Delsarte–Yudin bounds for 53 axes on ℝP² with the dome-shaped repulsion max(0, 1 − (r/0.8)²)²

N = 53 undirected axes in ℝ³ act as classical particles. Two at an angle θ have the distance r = sin θ. The energy E sums max(0, 1 − (r/0.8)²)² over all 1378 pairs, and E₀ is its minimum. Particles may coincide.

Bounds are rounded outwards (lower ones down, upper ones up). Gaps and the slack on the trial come from the printed bounds, and shares of the slack are rounded so that they add up.

Write max(0, 1 − (r/0.8)²)² as f(t), with t = cos²θ. The zonal polynomials of ℝP² are P₁ = (3t − 1)/2, P₂ = (35t² − 30t + 3)/8, P₃ = (231t³ − 315t² + 105t − 5)/16, P₄ = (6435t⁴ − 12012t³ + 6930t² − 1260t + 35)/128, P₅ = (46189t⁵ − 109395t⁴ + 90090t³ − 30030t² + 3465t − 63)/256, … By the addition theorem, each structure factor S_k = 1 + (2/53) Σ_pairs P_k(t) is a sum of squares. For h = Σ c_k P_k,
E = 1404.5 c₀ − 26.5 h(1) + Σ_pairs (f − h) + 26.5 Σ_(k≥1) c_k S_k,
so E₀ ≥ 1404.5 c₀ − 26.5 h(1) if h ≤ f and c₁, c₂, … ≥ 0. Numerically f = 0.117 + 0.437 P₁ + 0.367 P₂ + 0.108 P₃ − 0.0282 P₄ − 0.0115 P₅ + 0.0130 P₆ + … The negative P₄ term rules out h = f.

Linear programs find h, and interval arithmetic proves h ≤ f. The dual optimum (uncertified) gives a particle w partners at each contact point t, and its first negative S_k shows the least degree worth trying next. Up to degree 1 nothing beats h = 0 noticeably.
degree | t (w) with w ≥ 0.01 | f(t) | lower bound | next S_k ≤ −0.002 (k ≤ 30) | seconds
2 | 0 (23.1), 0.576 (28.9) | 0, 0.114 | 87.3 | S₃ = −15 | 0.02
3 | 0.007 (19.6), 0.436 (28.2), 1 (4.2) | 0, 0.014, 1 | 122.66 | S₅ = −0.031 | 0.04
5 | 0.007 (19.6), 0.437 (28.2), 1 (4.2) | 0, 0.014, 1 | 122.66 | – | 0.03

The best of 300 descents puts the particles on 11 sites, to within r = 0.02: 1 site holding 6, 7 sites holding 5 and 3 sites holding 4. Between sites t runs from 0.001 to 0.624. Its S_k start 0.023, 0.012, 0.12, 14, 3.3, 0.50. Its verified energy gives 122.66 ≤ E₀ ≤ 126.33. Random positions average 161.91, so the correlation energy (the amount that the upper bound saves) is 35.58. Relative to the correlation energy, the gap is 110% at degree 2, 10% at 3 and 10% at 5.

A short certificate is exactly
h = 0.10609 + 0.4141 P₁ + 0.3647 P₂ + 0.1151 P₃,
with h ≤ f proved on 9 subintervals. It has h(1) = 0.99999 against f(1) = 1, so E₀ ≥ 122.50. Its slack on the trial is 3.83. From unrounded values, the S_k supply 18.9% of that, including S₁ (6.5%), S₂ (3.1%) and S₃ (9.3%). The table shares out the rest, assigning the trial's pairs to the nearest local minimum of f − h.
t | P₁, P₂, P₃ | f | h | pairs | share of slack
0.007 | −0.49, 0.349, −0.268 | 0 | −0.00014 | 569 | 15.4%
0.436 | 0.154, −0.428, 0.003 | 0.01410 | 0.01398 | 706 | 65.7%
1 | 1, 1, 1 | 1.00000 | 0.99999 | 103 | under 0.1%

The same h gives E₀ ≥ 0.053045N² − 0.499995N for every N.
N | lower | trial's sites × occupancy | upper
51 | 112.47 | 7×5 + 4×4 | 115.70
52 | 117.43 | 8×5 + 3×4 | 120.99
53 | 122.50 | 1×6 + 7×5 + 3×4 | 126.33
54 | 127.67 | 1×6 + 9×5 + 1×3 | 131.63
55 | 132.96 | 2×6 + 8×5 + 1×3 | 136.92

Must particles come close? If all pairs have r ≥ r₀, h ≤ f is only needed there, and degree 30 gives E ≥ 122.69 for r₀ = 0.02, E ≥ 123.25 for r₀ = 0.05 and E ≥ 126.47 for r₀ = 0.1. The last exceeds the upper bound, so every ground state has a pair with r < 0.1.